Stacking of close-packed layers, with J₁, J₂, J₃, J₅ and K

An infinite stack of close-packed layers has each layer in position A, B or C, unlike the one below. Let σᵢ = +1 if the step to layer i is A→B, B→C or C→A, and −1 otherwise. The energy is the sum over i of w = −J₁σᵢ₋₁σᵢ − J₂σᵢ₋₂σᵢ − J₃σᵢ₋₃σᵢ − J₅σᵢ₋₅σᵢ − Kσᵢ₋₅σᵢ₋₃σᵢ₋₂σᵢ. Bound the least energy per layer, E₀, over all sequences, for (J₁, J₂, J₃, J₅, K) = (−1, −1, −1, 2, −1), (−1, −3, −1, −1, −2) and (−1, −3, 1, −3, 1).

Call a layer h if its two neighbours have the same position, and c otherwise. Then σ changes sign exactly at the h layers, so the letters fix every term. A sequence is a walk v → v′ on 16 states, the last four symbols, and w(x) is the cost of appending x. For any function u, u(v′) − u(v) telescopes, so E₀ ≥ min [w + u(v′) − u(v)] over all steps. Any cycle's mean cost is an upper bound, and the best u reaches the minimum mean cycle.

For (−1, −1, −1, 2, −1), no step is cheaper than appending h to cchc, so E₀ ≥ −1 − 1 + 1 − 2 − 1 = −4.

v | w(c) | w(h)
cccc | 2 | −2
ccch | 0 | 0
cchc | 4 | −4
cchh | −2 | 2
chcc | 4 | −4
chch | −2 | 2
chhc | −2 | 2
chhh | 4 | −4
hccc | 4 | −4
hcch | −2 | 2
hchc | −2 | 2
hchh | 4 | −4
hhcc | 2 | −2
hhch | 0 | 0
hhhc | 4 | −4
hhhh | −2 | 2

Write the state as abde, with c = +1 and h = −1. A linear program finds the best polynomial u of each degree.
Karp's algorithm finds the cycle (cchch) = 15R, which gives E₀ ≤ −14/5. Gaps are relative to the full range of the energy per layer, from the minimum to the maximum mean cycle, 24/5.
Degree 1, 4 coefficients: u = (−a − 2b − d − 2e)/3 gives E₀ ≥ −10/3, a gap of 11%.
Degree 2, 10 coefficients: u = (ab − 2a − 3b − 2d − 3e − ad − de)/4 gives E₀ ≥ −3, a gap of 4.2%.
Degree 3, 14 coefficients: u = (3d + 3ab + ad + 2bd + 2be + abd − a − e − ae)/5 gives E₀ ≥ −14/5. Then no excess Δ = w + u(v′) − u(v) + 14/5 is negative:

v | u | Δ(c) | Δ(h)
cccc | 9/5 | 24/5 | 4/5
ccch | 9/5 | 0 | 0
cchc | −1 | 32/5 | 0
cchh | −1 | 0 | 28/5
chcc | −7/5 | 44/5 | 0
chch | 1/5 | 0 | 16/5
chhc | −9/5 | 16/5 | 8
chhh | −1/5 | 36/5 | 0
hccc | 3/5 | 8 | 0
hcch | −1/5 | 0 | 4
hchc | −3/5 | 0 | 28/5
hchh | −7/5 | 32/5 | 0
hhcc | 3/5 | 24/5 | 0
hhch | 7/5 | 4/5 | 0
hhhc | 1/5 | 36/5 | 0
hhhh | 1 | 0 | 24/5

Δ vanishes along chch → hchc → chcc → hcch → cchc → chch, which repeats (cchch), the polytype 15R with layers ABCACBCABACABCB, so E₀ = (3J₂ + 3J₃ − J₁ − 5J₅ − K)/5 = −14/5. The only other such cycle, (chhhh) = 15R, shares no state with it, so there is no residual entropy. Now vary J₃ alone. As E₀ is concave, certificates at the crossings and limits (not shown) prove the whole table.

a ground state | E₀ | range
(cch) = 6H | (1 + 3J₃)/3 | J₃ ≤ −19/3
(cchch) = 15R | (3J₃ − 11)/5 | −19/3 ≤ J₃ ≤ −1
(chhhh) = 15R | (−15 − J₃)/5 | −1 ≤ J₃ ≤ 5
(c) = 3C | 1 − J₃ | J₃ ≥ 5

For (−1, −3, −1, −1, −2), no step is cheaper than appending h to cccc, so E₀ ≥ −1 − 3 − 1 − 1 − 2 = −8.

v | w(c) | w(h)
cccc | 8 | −8
ccch | −6 | 6
cchc | 4 | −4
cchh | −2 | 2
chcc | 2 | −2
chch | 0 | 0
chhc | 2 | −2
chhh | 0 | 0
hccc | 2 | −2
hcch | 0 | 0
hchc | 2 | −2
hchh | 0 | 0
hhcc | 8 | −8
hhch | −6 | 6
hhhc | 4 | −4
hhhh | −2 | 2

Karp's algorithm finds the cycle (cchh) = 12R, which gives E₀ ≤ −2. Gaps are relative to the full range, 10.
Degree 1, 4 coefficients: u = (−4d − 3e)/2 gives E₀ ≥ −5, a gap of 30%.
Degree 2, 10 coefficients: u = (−5d − 5e − 6ab − 6bd − 5de)/4 gives E₀ ≥ −3, a gap of 10%.
Degree 3, 14 coefficients: u = (−2d − 2e − 3ab − 3bd − 3de − abd − bde)/2 gives E₀ ≥ −2. Then no excess Δ = w + u(v′) − u(v) + 2 is negative:

v | u | Δ(c) | Δ(h)
cccc | −15/2 | 10 | 0
ccch | −3/2 | 0 | 10
cchc | 5/2 | 4 | 0
cchh | 1/2 | 0 | 4
chcc | 1/2 | 0 | 2
chch | 9/2 | 2 | 0
chhc | 1/2 | 0 | 0
chhh | 1/2 | 0 | 0
hccc | −7/2 | 0 | 2
hcch | 5/2 | 2 | 0
hchc | 9/2 | 0 | 0
hchh | 5/2 | 0 | 0
hhcc | −7/2 | 10 | 0
hhch | 1/2 | 0 | 10
hhhc | −3/2 | 4 | 0
hhhh | −3/2 | 0 | 4

Δ vanishes along cchh → chhc → hhcc → hcch → cchh, which repeats (cchh), the polytype 12R with layers ABCACABCBCAB, so E₀ = K = −2. Other cycles, such as (chchh) = 10H, (chchhh) = 6H, (chchhhh) = 14H and (cccchchhch) = 30R, have no excess either. In all, 20 steps on 16 states lie on such cycles. The largest eigenvalue of their adjacency matrix is the root 1.2986 of x¹⁵ − x¹⁴ + x¹³ − x¹² − x¹⁰ − x⁸ + x⁷ − x⁶ + x⁵ − x⁴ + 1, whose logarithm, 0.261, is the residual entropy per layer. Now vary J₃ alone.

a ground state | E₀ | range
(cch) = 6H | (5 + 3J₃)/3 | J₃ ≤ −14/3
(cchch) = 15R | (3J₃ − 1)/5 | −14/3 ≤ J₃ ≤ −3
(cchh) = 12R | −2 | −3 ≤ J₃ ≤ −1
(chchh) = 10H | (−13 − 3J₃)/5 | −1 ≤ J₃ ≤ 22/3
(chh) = 9R | (1 − 3J₃)/3 | J₃ ≥ 22/3

For (−1, −3, 1, −3, 1), no step is cheaper than appending h to chhc, so E₀ ≥ −1 − 3 − 1 − 3 − 1 = −9.

v | w(c) | w(h)
cccc | 5 | −5
ccch | −3 | 3
cchc | 1 | −1
cchh | 1 | −1
chcc | 1 | −1
chch | 1 | −1
chhc | 9 | −9
chhh | −7 | 7
hccc | 1 | −1
hcch | 1 | −1
hchc | 9 | −9
hchh | −7 | 7
hhcc | 5 | −5
hhch | −3 | 3
hhhc | 1 | −1
hhhh | 1 | −1

Karp's algorithm finds the cycle (chchh) = 10H, which gives E₀ ≤ −29/5. Gaps are relative to the full range, 54/5.
Degree 1, 4 coefficients: u = (4d + e)/2 gives E₀ ≥ −6, a gap of 1.9%.
Degree 2, 10 coefficients: u = (a + 7d − 2bd − 4de)/5 gives E₀ ≥ −29/5. Then no excess Δ = w + u(v′) − u(v) + 29/5 is negative:

v | u | Δ(c) | Δ(h)
cccc | 2/5 | 54/5 | 12/5
ccch | 2 | 4/5 | 26/5
cchc | 0 | 8 | 38/5
cchh | −8/5 | 38/5 | 4
chcc | 6/5 | 28/5 | 26/5
chch | 14/5 | 18/5 | 0
chhc | −4/5 | 82/5 | 0
chhh | −12/5 | 0 | 62/5
hccc | 0 | 36/5 | 34/5
hcch | 8/5 | 26/5 | 8/5
hchc | −2/5 | 82/5 | 0
hchh | −2 | 0 | 62/5
hhcc | 4/5 | 10 | 8/5
hhch | 12/5 | 0 | 22/5
hhhc | −6/5 | 44/5 | 42/5
hhhh | −14/5 | 42/5 | 24/5

Δ vanishes along hchh → chhc → hhch → hchc → chch → hchh, which repeats (chchh), the polytype 10H with layers ABCBABACAB, so E₀ = (J₁ + 3J₂ − 3J₃ + 5J₅ − K)/5 = −29/5. No other cycle ties. A cheapest fault, …(chchh) chchchh (chchh)…, pays 18/5 on chch → hchc. Now vary K alone.

a ground state | E₀ | range
(cchh) = 12R | K | K ≤ −6
(cccchchhch) = 30R | (3K − 12)/5 | −6 ≤ K ≤ −4
(chchh) = 10H | (−28 − K)/5 | −4 ≤ K ≤ 17/6
(chh) = 9R | (−10 − 3K)/3 | K ≥ 17/6